The minimal polynomial of four Pauli strings on two qubits

Each site has a spin ½ with Pauli matrices X, Y, Z, and a string is a product of these. Without writing a matrix, find the lowest eigenvalue E₀ of
  (a) H = −3Z₁X₂ + 2Y₁X₂ − 3Z₁Z₂ + 3X₁Y₂
  (b) H = −3Z₁X₂ + 3Y₁X₂ + Z₁Z₂ + 3X₁Y₂
  (c) H = 2Z₁X₂ + Y₁X₂ − Z₁Z₂ + 3X₁Y₂

(a) In H², only commuting pairs leave cross terms:
  2(−3Z₁X₂)(3X₁Y₂) = 18Y₁Z₂
  2(2Y₁X₂)(−3Z₁Z₂) = −12X₁Y₂
  2(2Y₁X₂)(3X₁Y₂) = 12Z₁Z₂
  2(−3Z₁Z₂)(3X₁Y₂) = −18Y₁X₂
Multiplying on,
  H² = 31 + 18Y₁Z₂ − 12X₁Y₂ + 12Z₁Z₂ − 18Y₁X₂
  H³ = −108 − 147Z₁X₂ + 134Y₁X₂ − 171Z₁Z₂ + 225X₁Y₂ − 36Y₁Z₂
  H⁴ = 1897 + 1116Y₁Z₂ − 1176X₁Y₂ + 1176Z₁Z₂ − 1404Y₁X₂ + 432Z₁X₂

Try H⁴ = a + bH + cH² + dH³. Four of the coefficients require
  Z₁X₂: −3b − 147d = 432
  Y₁Z₂: 18c − 36d = 1116
  constant: a + 31c − 108d = 1897
  X₁Y₂: 3b − 12c + 225d = −1176
The only solution is a = −25, b = −144, c = 62, d = 0, and it fits every string. No lower degree works, so the eigenvalues are exactly the roots of x⁴ − 62x² + 144x + 25 = (x² + 6x − 25)(x² − 6x − 1). The factor x² + 6x − 25 first vanishes at −3 − √34 ≈ −8.83 and x² − 6x − 1 first vanishes at 3 − √10 ≈ −0.16. The lowest root is −3 − √34 ≈ −8.8310.

Dividing out that root leaves q(x) = x³ + (−3 − √34)x² + (−19 + 6√34)x − 3 + √34, with q(E₀) = −816 − 120√34, and the projector on the lowest level is
  q(H)/q(E₀) = (1/4)[1 + (3√34/34)Z₁X₂ − (5√34/34)Y₁X₂ + (5√34/34)Z₁Z₂ − X₁Y₂ + (3√34/34)Y₁Z₂].
Its trace is 4·(1/4) = 1, the number of ground states, and each coefficient in the bracket is that string's mean over them. As a check, ⟨H⟩ = −3·(3√34/34) + 2·(−5√34/34) − 3·(5√34/34) + 3·(−1) = −3 − √34.

(b) The cross terms are
  2(−3Z₁X₂)(3X₁Y₂) = 18Y₁Z₂
  2(3Y₁X₂)(Z₁Z₂) = 6X₁Y₂
  2(3Y₁X₂)(3X₁Y₂) = 18Z₁Z₂
  2(Z₁Z₂)(3X₁Y₂) = 6Y₁X₂
Multiplying on,
  H² = 28 + 18Y₁Z₂ + 6X₁Y₂ + 18Z₁Z₂ + 6Y₁X₂
  H³ = 54 − 138Z₁X₂ + 144Y₁X₂ + 64Z₁Z₂ + 198X₁Y₂ + 18Y₁Z₂
  H⁴ = 1504 + 1008Y₁Z₂ + 552X₁Y₂ + 1080Z₁Z₂ + 552Y₁X₂ − 216Z₁X₂

Try H⁴ = a + bH + cH² + dH³. Four of the coefficients require
  Z₁X₂: −3b − 138d = −216
  Y₁Z₂: 18c + 18d = 1008
  constant: a + 28c + 54d = 1504
  X₁Y₂: 3b + 6c + 198d = 552
The only solution is a = −64, b = 72, c = 56, d = 0, which fits every string and gives x⁴ − 56x² − 72x + 64 = (x − 8)(x + 2)(x² + 6x − 4). The lowest root is −3 − √13 ≈ −6.6056.

Now q(x) = x³ + (−3 − √13)x² + (−34 + 6√13)x − 48 + 16√13, with q(E₀) = −312 − 48√13, and
  q(H)/q(E₀) = (1/4)[1 + (3√13/13)Z₁X₂ − (2√13/13)Y₁X₂ + (2√13/13)Z₁Z₂ − X₁Y₂ + (3√13/13)Y₁Z₂].
Its trace is 4·(1/4) = 1. As a check, ⟨H⟩ = −3·(3√13/13) + 3·(−2√13/13) + 2√13/13 + 3·(−1) = −3 − √13.

(c) The cross terms are
  2(2Z₁X₂)(3X₁Y₂) = −12Y₁Z₂
  2(Y₁X₂)(−Z₁Z₂) = −2X₁Y₂
  2(Y₁X₂)(3X₁Y₂) = 6Z₁Z₂
  2(−Z₁Z₂)(3X₁Y₂) = −6Y₁X₂
Multiplying on,
  H² = 15 − 12Y₁Z₂ − 2X₁Y₂ + 6Z₁Z₂ − 6Y₁X₂
  H³ = −18 + 66Z₁X₂ + 35Y₁X₂ − 35Z₁Z₂ + 81X₁Y₂ + 4Y₁Z₂
  H⁴ = 445 − 360Y₁Z₂ − 132X₁Y₂ + 204Z₁Z₂ − 204Y₁X₂ − 48Z₁X₂

Try H⁴ = a + bH + cH² + dH³. Four of the coefficients require
  Z₁X₂: 2b + 66d = −48
  Y₁Z₂: −12c + 4d = −360
  constant: a + 15c − 18d = 445
  X₁Y₂: 3b − 2c + 81d = −132
The only solution is a = −5, b = −24, c = 30, d = 0, which fits every string and gives x⁴ − 30x² + 24x + 5 = (x − 5)(x − 1)(x² + 6x + 1). The lowest root is −3 − 2√2 ≈ −5.8284.

Now q(x) = x³ + (−3 − 2√2)x² + (−13 + 12√2)x + 15 − 10√2, with q(E₀) = −192 − 160√2, and
  q(H)/q(E₀) = (1/4)[1 − (√2/2)Z₁X₂ − (√2/2)Y₁X₂ + (√2/2)Z₁Z₂ − X₁Y₂ − (√2/2)Y₁Z₂].
Its trace is 4·(1/4) = 1. As a check, ⟨H⟩ = 2·(−√2/2) − √2/2 − √2/2 + 3·(−1) = −3 − 2√2.